Is the CCSD density matrix that of any state? Protonated hydrogen cyanide (HCNH⁺) with C–H1 at 1.9 Å, (8e, 8o)

The model geometry is linear, with these bond lengths in Å: C–N 1.14; C–H1 1.10; N–H2 1.02. From there C–H1 is set to 1.9 Å, the pieces moving rigidly. H is the Coulomb Hamiltonian of 8 electrons in the 8 natural orbitals of a ¹A₁ CASSCF/cc-pVDZ solution, with 3 inner orbitals (3 a₁) kept full. This finite model is defined by its integrals in double precision, and its lower bounds say nothing about the continuum.

Orbitals (C2v labels; main atomic weights):
1 (a₁): σ(N–H2); N 2p 40%, H2 1s 30%
2 (b₁), 3 (b₂): π(C–N); N 2p 62%, C 2p 37%
4 (a₁): σ(C–H1); C 2s 36%, C 2p 34%, H1 1s 30%
5 (a₁): σ*(C–H1); H1 1s 66%, C 2s 17%
6 (b₁), 7 (b₂): π*(C–N); C 2p 61%, N 2p 37%
8 (a₁): σ*(N–H2); H2 1s 64%, N 2p 15%

The determinant Φ with occupations |22220000⟩ lies at −93.0173 hartree. E is H's lowest singlet eigenvalue, in millihartree (mEh) from there, and −E will be called the correlation energy. Which positivity conditions do the CCSD moments break, and does that take the CCSD energy below E?

Energy bounds are rounded outwards (lower ones down, upper ones up), and the Hartree–Fock, MP2, CCSD and CCSD(T) energies towards E. The bounds' gaps, and the percentages that follow, come from the printed numbers.

⟨H⟩ is linear in the one- and two-electron density matrices (the moments), so its minimum under conditions that every state obeys is a lower bound, here certified in interval arithmetic. The minimizing moments are called the optimum. With annihilators a, occupations n = a†a and their total N, ⟨B†B⟩ ≥ 0 for any linear combination B of monomials aa (D), a†a† (Q) or a†a (G). For aaa (T1) or a†aa (T2), the three-electron terms cancel in ⟨B†B + BB†⟩ ≥ 0. The moments are spin-invariant, and obey the sum rules ⟨X(N − 8)⟩ = ⟨XS_z⟩ = 0 for X = 1 or a†a.

Full CI (492 ¹A₁ functions) gives a state Ψ with the leading weights |22220000⟩ 0.877, |22202000⟩ 0.046, |21120110⟩ 0.019, |20220200⟩ 0.014, |22020020⟩ 0.014, |02220002⟩ 0.0054. Ψ proves E ≤ −156.361 and is numerically exact, so a lower bound's gap to that is its own slack. MP2, CCSD (iterated from the CISD amplitudes) and CCSD(T) are floating-point values for the same H, on the restricted Hartree–Fock solution that Φ relaxes to. Its HOMO–LUMO gap is 0.61 hartree. In mEh from Φ, it lies at −2.940, MP2 at −123.578, CCSD at −154.283 and CCSD(T) at −155.570.

The CCSD moments are symmetrized matrix elements between its left (Λ) and right states. They obey the sum rules and give its energy, but since the two states differ, squares need not be positive. Like the optima, they are uncertified. In this selection, n with no arrow counts both spins, and S is an orbital's spin.
rounded mean of | Ψ | CCSD | DQG+T1+T2 | DQG
n₁ | 1.981 | 1.981 | 1.980 | 1.976
n₂, n₃ | 1.937 | 1.940 | 1.935 | 1.923
n₄ | 1.887 | 1.888 | 1.886 | 1.876
n₅ | 0.111 | 0.111 | 0.112 | 0.126
n₆, n₇ | 0.065 | 0.061 | 0.067 | 0.076
n₈ | 0.018 | 0.018 | 0.018 | 0.024
a†₅↑a†₅↓a₄↓a₄↑ | −0.216 | −0.216 | −0.216 | −0.224
a†₆↑a†₆↓a₂↓a₂↑ | −0.126 | −0.124 | −0.127 | −0.134
a†₈↑a†₈↓a₁↓a₁↑ | −0.078 | −0.078 | −0.078 | −0.091
S₂·S₆ | −0.013 | −0.012 | −0.013 | −0.016
S₂·S₃ | −0.007 | −0.007 | −0.007 | −0.012

An eigenvalue is the least value of a condition's mean square over B with coefficients of norm 1. For the CCSD moments:
condition | eigenvalue | its operator B
D | −0.00039 | 0.71 a₅↓a₅↑ − 0.48 a₆↓a₆↑ − 0.48 a₇↓a₇↑ + 0.15 a₄↓a₄↑ + …
Q | −0.00041 | 0.60 a†₂↑a†₂↓ + 0.60 a†₃↑a†₃↓ − 0.50 a†₄↑a†₄↓ − 0.11 a†₅↑a†₅↓ + …
G | −0.00050 | 0.61 a†₄↑a₅↓ − 0.55 a†₂↑a₆↓ + 0.55 a†₃↑a₇↓ − 0.10 a†₅↑a₄↓ + …
T1 | above −10⁻⁵ | –
T2 | −0.00065 | 0.54 n₅↑a₄↑ + 0.53 n₅↓a₄↑ − 0.32 n₄↓a₄↑ − 0.32 a†₄↓a₅↓a₅↑ − 0.15 a†₄↓a₅↓a₄↑ + …

CCSD violates D, for example on orbitals 4 [σ(C–H1)] and 5 [σ*(C–H1)]. Take B₁ = a₄↓a₄↑ and B₂ = a₅↓a₅↑.
rounded mean of | Ψ | CCSD
B₁†B₁ = n₄↑n₄↓ | 0.93789 | 0.93801
B₂†B₂ = n₅↑n₅↓ | 0.04997 | 0.04961
B₁†B₂ = a†₄↑a†₄↓a₅↓a₅↑ | −0.21608 | −0.21612
In the last column the cross term's size exceeds the Cauchy–Schwarz limit √(0.93801×0.04961) = 0.21572. For B = 2B₁ + 9B₂, ⟨B†B⟩ = 4×0.93801 + 81×0.04961 − 36×0.21612 = −0.00987, against 0.02025 in Ψ.

CCSD violates Q, for example on orbitals 2, 3 [π(C–N)] and 6 [π*(C–N)]. Take B₁ = a†₆↑a†₆↓, B₂ = a†₂↑a†₂↓ and B₃ = a†₃↑a†₃↓.
rounded mean of | Ψ | CCSD
B₁†B₁ = (1−n₆↑)(1−n₆↓) = 1 − n₆↑ − n₆↓ + n₆↑n₆↓ | 0.95356 | 0.95540
B₂†B₂ = (1−n₂↑)(1−n₂↓) = 1 − n₂↑ − n₂↓ + n₂↑n₂↓ | 0.01734 | 0.01606
B₃†B₃ = (1−n₃↑)(1−n₃↓) = 1 − n₃↑ − n₃↓ + n₃↑n₃↓ | 0.01734 | 0.01606
B₁†B₂ = a₆↓a₆↑a†₂↑a†₂↓ = a†₂↑a†₂↓a₆↓a₆↑ | −0.12555 | −0.12402
B₁†B₃ = a₆↓a₆↑a†₃↑a†₃↓ = a†₃↑a†₃↓a₆↓a₆↑ | −0.01510 | −0.01526
B₂†B₃ = a₂↓a₂↑a†₃↑a†₃↓ = a†₃↑a†₃↓a₂↓a₂↑ | 0.00381 | 0.00395
For B = B₁ + 8B₂ − B₃, the last column gives ⟨B†B⟩ = 0.95540 + 64×0.01606 + 0.01606 − 16×0.12402 + 2×0.01526 − 16×0.00395 = −0.01770, against 0.04110 in Ψ.

CCSD violates G, for example on orbitals 2, 3 [π(C–N)] and 6, 7 [π*(C–N)]. Take B₁ = a†₇↑a₂↓, B₂ = a†₆↑a₃↓ and B₃ = a†₂↑a₇↓.
rounded mean of | Ψ | CCSD
B₁†B₁ = n₂↓(1−n₇↑) = n₂↓ − n₂↓n₇↑ | 0.94459 | 0.94600
B₂†B₂ = n₃↓(1−n₆↑) = n₃↓ − n₃↓n₆↑ | 0.94459 | 0.94600
B₃†B₃ = (1−n₂↑)n₇↓ = n₇↓ − n₂↑n₇↓ | 0.00837 | 0.00666
B₁†B₂ = a†₂↓a₇↑a†₆↑a₃↓ = −a†₂↓a†₆↑a₇↑a₃↓ | −0.00242 | −0.00249
B₁†B₃ = a†₂↓a₇↑a†₂↑a₇↓ = −a†₂↑a†₂↓a₇↓a₇↑ | 0.01510 | 0.01526
B₂†B₃ = a†₃↓a₆↑a†₂↑a₇↓ = −a†₂↑a†₃↓a₇↓a₆↑ | −0.08149 | −0.07898
For B = B₁ − 4B₂ − 45B₃, the last column gives ⟨B†B⟩ = 0.94600 + 16×0.94600 + 2025×0.00666 + 8×0.00249 − 90×0.01526 − 360×0.07898 = −0.21778, against 2.33124 in Ψ.

The lower bounds L are:
conditions | L | gap over −E | seconds
DQ | −1605.892 | 927% | 0.06
DQG | −175.945 | 13% | 0.1
DQG+T1 | −162.473 | 3.9% | 0.2
DQG+T1+T2 | −157.479 | 0.72% | 1.5
Each comes with an identity ⟨H⟩ − L = a sum of squares, which holds for any moments that obey the sum rules. Split by condition, the certificates found give, in mEh:
certificate | moments | D | Q | G | T1 | T2 | rounding | ⟨H⟩ − L
DQ | Ψ | 845.978 | 603.552 | – | – | – | 0.001 | 1449.531
DQ | CCSD | 844.395 | 607.214 | – | – | – | 0.000 | 1451.609
DQG | Ψ | 2.697 | 2.516 | 14.369 | – | – | 0.002 | 19.584
DQG | CCSD | 2.731 | 2.364 | 16.567 | – | – | 0.000 | 21.662
DQG+T1 | Ψ | 0.469 | 0.535 | 2.884 | 2.223 | – | 0.001 | 6.112
DQG+T1 | CCSD | 0.094 | 0.196 | 5.545 | 2.355 | – | 0.000 | 8.190
DQG+T1+T2 | Ψ | 0.018 | 0.008 | 0.545 | 0.009 | 0.537 | 0.001 | 1.118
DQG+T1+T2 | CCSD | 0.005 | 0.013 | 1.882 | 0.008 | 1.288 | 0.000 | 3.196

CCSD is at least 2.078 mEh above E (about 1.3% of −E), although no state has its moments. CCSD(T) is at least 0.791 mEh above E (about 0.51% of −E). MP2 is at least 32.783 mEh above E (about 21% of −E).